Sums of squares for the gap of the q-deformed AKLT chain at q = 5/2

On an infinite chain with the spin-1 states |+⟩, |0⟩, |−⟩, Ω has amplitudes ⋯A(s₁)A(s₂)⋯, where
A(+) = [[0,29], [0,0]]
A(0) = [[4,0], [0,−25]]
A(−) = [[0,0], [−10,0]]
In H = Σhᵢ, each h projects 2 adjacent sites on the kernel of their density matrix in Ω. Bound the bulk gap Δ.

All bounds are rounded outwards (lower ones down, upper ones up). The percentage width comes from the printed bounds, as does the percentage after “at least”, which is rounded down.

The entries of A(s₁)A(s₂) give the 2-site states that occur in Ω:
(1,1): −290|+−⟩ + 16|00⟩
(1,2): −725|+0⟩ + 116|0+⟩
(2,1): 250|0−⟩ − 40|−0⟩
(2,2): 625|00⟩ − 290|−+⟩
They span 4 of 9 dimensions. Products of length 2 span all 2×2 matrices and 3 sites have exactly 4 zero-energy states. So on any longer stretch those differ only by their end indices, and Ω is the infinite chain's only one. The range of h, split into the parts P that it does not mix, is the orthogonal complement, spanned by these vectors:
P₁: |++⟩
P₂: |−−⟩
P₃: 4|+0⟩ + 25|0+⟩
P₄: 16|+−⟩ + 290|00⟩ + 625|−+⟩
P₅: 4|0−⟩ + 25|−0⟩

The transfer map E(X) = ΣA(s)XA(s)ᵀ is [[16,841], [100,625]] on X₁₁,X₂₂ and −100 on X₁₂ (likewise transposed). From (x + 100)³(x − 741) = 0 its top eigenvalue is λ = 741, with left eigenvector L = diag(4, 29) and right R = diag(29, 25). The next in modulus is −100, so the correlation length is 0.499.

One site has density matrix [[100,0,0], [0,541,0], [0,0,100]]/741. A single mode Σₓe^(ikx)(Oₓ − ⟨O⟩)Ω is orthogonal to Ω, so Δ is at most its energy f/S, where f and S are the Fourier sums over all x of ⟨O₀†HOₓ⟩ and of the connected Cₓ = ⟨O₀†Oₓ⟩. Cₓ and S come from unrounded values. Leaving out each O that repeats a bound:
O | ⟨O⟩ | C₀, C₁, C₂ | f | k | S | Δ ≤
Sᶻ | 0 | 200/741, −0.153, 0.0207 | 0.2286 − 0.2286 cos k | π | 400/641 | 0.733
|+⟩⟨+| | 100/741 | 0.117, −0.0182, 0.00246 | 0.1143 − 0.005682 cos k | π | 0.1588 | 0.756
|+⟩⟨0| | 0 | 541/741, −0.0182, 0.00246 | 0.73255 + 0.15418 cos k | π | 0.77220 | 0.749
|+⟩⟨−| | 0 | 100/741, 0, 0 | 0.264 − 0.00568 cos k | 0 | 100/741 | 1.92
|0⟩⟨+| | 0 | 100/741, −0.0182, 0.00246 | 0.150 − 0.00645 cos k | π | 0.177 | 0.884
|0⟩⟨0| | 541/741 | 0.197, 0.0803, −0.0108 | 0.229 + 0.206 cos k | 2π/3 | 0.131 | 0.962
Optimizing a plane wave of one tensor B that replaces the A's on 1, 2, 3, 4, 5 sites (8, 24, 72, 216, 648 parameters, 2 s) gives Δ ≤ 0.7326, 0.730633, 0.730632, 0.730632, 0.730632 at k = π.

A short certificate, checked exactly, is M = {h₁,h₂} + ΣᵢΣ_P aᵢ(P) Pᵢ ≥ 0, where h = ΣP:
P | a₁, a₂ | 1 − Σa
P₁ | 0.16, 0.16 | 0.68
P₂, P₃, P₄, P₅ | 0.15, 0.17 | 0.68
The anticommutators have total weight 1 at distance 1, as in H², and farther terms commute and have products ≥ 0. So the translates of M add up to at most H² − 0.68H, and Δ ≥ 0.68.

Lower bounds. Let εₘ be the least nonzero level of m consecutive terms with open ends. Terms more than 1 apart commute, so their products are ≥ 0, and ‖h‖ ≤ 1. Squaring the block and adding its translates, as Knabe did, then gives Δ ≥ (mεₘ − 1)/(m − 1). Gosset and Mozgunov's weights j(m + 1 − j) on the terms give (25/18)(ε₃ − 3/10) at m = 3. More flexibly, a semidefinite program makes Σᵢⱼhᵢhⱼ/(m − |i − j|) − γΣhᵢ/m + Y⊗1 − 1⊗Y ≥ 0 on the block, where Y acts on the excited states of m − 1 terms, within each class of strings that they connect. Over all translates Y cancels and only distant products are missing, so H² ≥ γH and Δ ≥ γ.
m | largest matrix | εₘ ≥ | Knabe | Gosset–Mozgunov | unknowns in Y | γ | seconds
2 | 7 | 0.8439 | 0.6878 | 0.6878 | 5 | 0.6879 | 0.02
3 | 19 | 0.7959 | 0.693 | 0.688 | 59 | 0.7292 | 0.04
4 | 51 | 0.7737 | 0.698 | 0.682 | 525 | 0.730628 | 0.2
5 | 141 | 0.7613 | 0.701 | 0.676 | – | not run | 0.04
6 | 393 | 0.7536 | 0.704 | 0.6704 | – | not run | 0.3

What mattered at m = 4. Each version of that inequality is limited by a worst block state (uncertified), whose products at distance 0, 1, … add up to about the best γ, in units of its energy. With Y = 0 it has 15, 35, 35, 15% of its energy on successive terms (averaged over degenerate states), whereas Y forces equal shares.
version | % of its energy in the leading parts of h | products by distance | γ
Y = 0 | P₃: 31, P₅: 31, P₄: 24, P₁: 7, the rest: 7 | 1.000, −0.304, 0.004, ≈0 | 0.699
no products beyond distance 1 | P₄: 75.0, P₃: 10.8, P₅: 10.8, P₁: 1.7, the rest: 1.7 | 1.000, −0.291 | 0.708
full | P₃: 32, P₅: 32, P₄: 24, P₁: 6, the rest: 6 | 1.000, −0.274, 0.004, ≈0 | 0.730628
The best trial state puts 5, 5, 29, 32, 29% of its energy in P₁, P₂, P₃, P₄, P₅ (averaged over 3 degenerate ones).

So 0.730628 ≤ Δ ≤ 0.730632, a width of under 0.001% of the upper bound. The level ε₆ exceeds Δ by at least 3.1%. A ring of 9 sites has gap 0.746 (uncertified), but these bounds are for the infinite chain.